A strict-correlation bound on the ground state of four electrons hopping on 11 sites of a simple cubic lattice

A finite lattice model has four spin-polarized electrons, at most one per site. The sites are A (1,0,0), B (2,0,0), C (1,1,0), D (0,2,0), E (1,2,0), F (0,1,1), G (1,1,1), H (0,2,1), J (1,2,1), K (0,1,2), L (1,1,2). The softened Coulomb pair energy 200/√(r² + 1) is rounded to w = 141, 115, 100, 89, 82, 76, 67, 63 at squared distances r² = 1, 2, 3, 4, 5, 6, 8, 9. An attraction −w to each of E and F (−200 on the site itself) gives the rounded site energies v = A −189, B −158, C −256, D −256, E −300, F −300, G −256, H −256, J −256, K −217, L −197. With n_i counting the particles on site i, the Hamiltonian is Ĥ = T + Σ v_i n_i + W, where W is the total repulsion and T hops with amplitude −t = −8 along the bonds AB, AC, CE, CG, DE, DH, EJ, FG, FH, FK, GJ, GL, HJ, KL. E₀ is its lowest eigenvalue.

Bounds are rounded outwards (lower ones down, upper ones up). Gaps come from the printed numbers.

The pair energies are
    B   C   D   E   F   G   H   J   K   L
A 141 141  82  89 100 115  76  82  76  82
B     115  67  82  76 100  63  76  63  76
C         115 141 115 141 100 115  82  89
D             141 115 100 141 115  82  76
E                 100 115 115 141  76  82
F                     141 141 115 141 115
G                         115 141 115 141
H                             141 115 100
J                                 100 115
K                                     141

Upper bounds. Without hopping, a best configuration (list of occupied sites) is BEFH, with repulsion 82 + 76 + 63 + 100 + 115 + 141 = 577 and site energy −1014, so E₀ ≤ −437. A trial vector from diagonalizing 330 states gives E₀ ≤ −457.24, with ⟨n⟩ = A 0.27, B 0.71, C 0.03, D 0.23, E 0.97, F 0.76, G 0.02, H 0.56, J 0.06, K 0.34, L 0.05. Gaps are relative to the 20.24 that hopping gains.

Lower bounds. For any potential u, Ĥ = (T + Σ (v_i + u_i) n_i) + (W − Σ u_i n_i). The first part describes free fermions, and is at least the sum of its lowest filled levels, which are rounded down here. The second is classical, and is at least its minimum over the 330 configurations.
1. Take u = 0. The filled levels sum to −304.93 − 303.03 − 266.01 − 264.41 = −1138.38. The classical minimum is 503, at BDJK. So E₀ ≥ −635.38 (gap 880%).
2. Take u = −v, which leaves bare hopping. The filled levels sum to −22.86 − 13.42 − 11.97 − 6.37 = −54.62. The classical minimum is 577 − 1014 = −437, at BEFH (tied with BEFK). So E₀ ≥ −491.62 (gap 170%).
3. Take the mean field of the trial occupations, Σ_{j≠i} w_ij ⟨n_j⟩, rounded and shifted: u = (104, 0, 207, 156, 39, 89, 206, 113, 191, 86, 116). The filled levels sum to −262.03 − 213.12 − 158.88 − 144.32 = −778.35. The classical minimum is 625 − 670 = −45, at CDJL. So E₀ ≥ −823.35 (gap 1809%).
4. Maximize over u, which is Kohn–Sham theory with the strictly correlated functional, and round: u = (40, 0, 114, 93, 113, 125, 123, 94, 101, 55, 45). The filled levels sum to −193.05 − 183.46 − 168.92 − 163.54 = −708.97. The classical minimum is 546 − 301 = 245, at ADEK (tied with AEFL, AEHK, BDFJ, BEFH, BEFK, CEFL and DEGK). So E₀ ≥ −463.97 (gap 33%).

Before u is rounded, mixtures of the free ground states and of the classical minima share one density, A 0.29, B 0.60, C 0.08, D 0.34, E 0.91, F 0.69, G 0.04, H 0.52, J 0.09, K 0.36, L 0.09 (uncertified; rounding makes them total 4.01). The determinant of the filled levels is itself a trial state, with energy at most −451.7. The gap of 6.73 has two sources: the trial vector lies 2.12 above step 4's sum of levels and 4.61 above its classical minimum. Eight of the vector's likeliest configurations are
configuration | repulsion W | Σu | W − Σu above its minimum | probability
BEFH | 82 + 76 + 63 + 100 + 115 + 141 = 577 | 332 | 0 | 0.288
BDEF | 67 + 82 + 76 + 141 + 115 + 100 = 581 | 331 | 5 | 0.121
AEFH | 89 + 100 + 76 + 100 + 115 + 141 = 621 | 372 | 4 | 0.091
BEFK | 82 + 76 + 63 + 100 + 76 + 141 = 538 | 293 | 0 | 0.088
BEHK | 82 + 63 + 63 + 115 + 76 + 115 = 514 | 262 | 7 | 0.087
AEHK | 89 + 76 + 76 + 115 + 76 + 115 = 547 | 302 | 0 | 0.049
AEFK | 89 + 100 + 76 + 100 + 76 + 141 = 582 | 333 | 4 | 0.034
BDEK | 67 + 82 + 63 + 141 + 82 + 76 = 511 | 261 | 5 | 0.034

Changing the hopping, with u optimized anew and each gap relative to that hopping's gain:
t | E₀ ≥, with u = 0 | E₀ ≥, best u | E₀ ≤ | gap
3 | −618.0 | −442.69 | −440.84 | 48%
8 | −635.4 | −463.97 | −457.24 | 33%
30 | −736.0 | −594.91 | −576.52 | 13%
80 | −1030.9 | −924.52 | −901.16 | 5.0%
300 | −2508.2 | −2419.56 | −2393.69 | 1.3%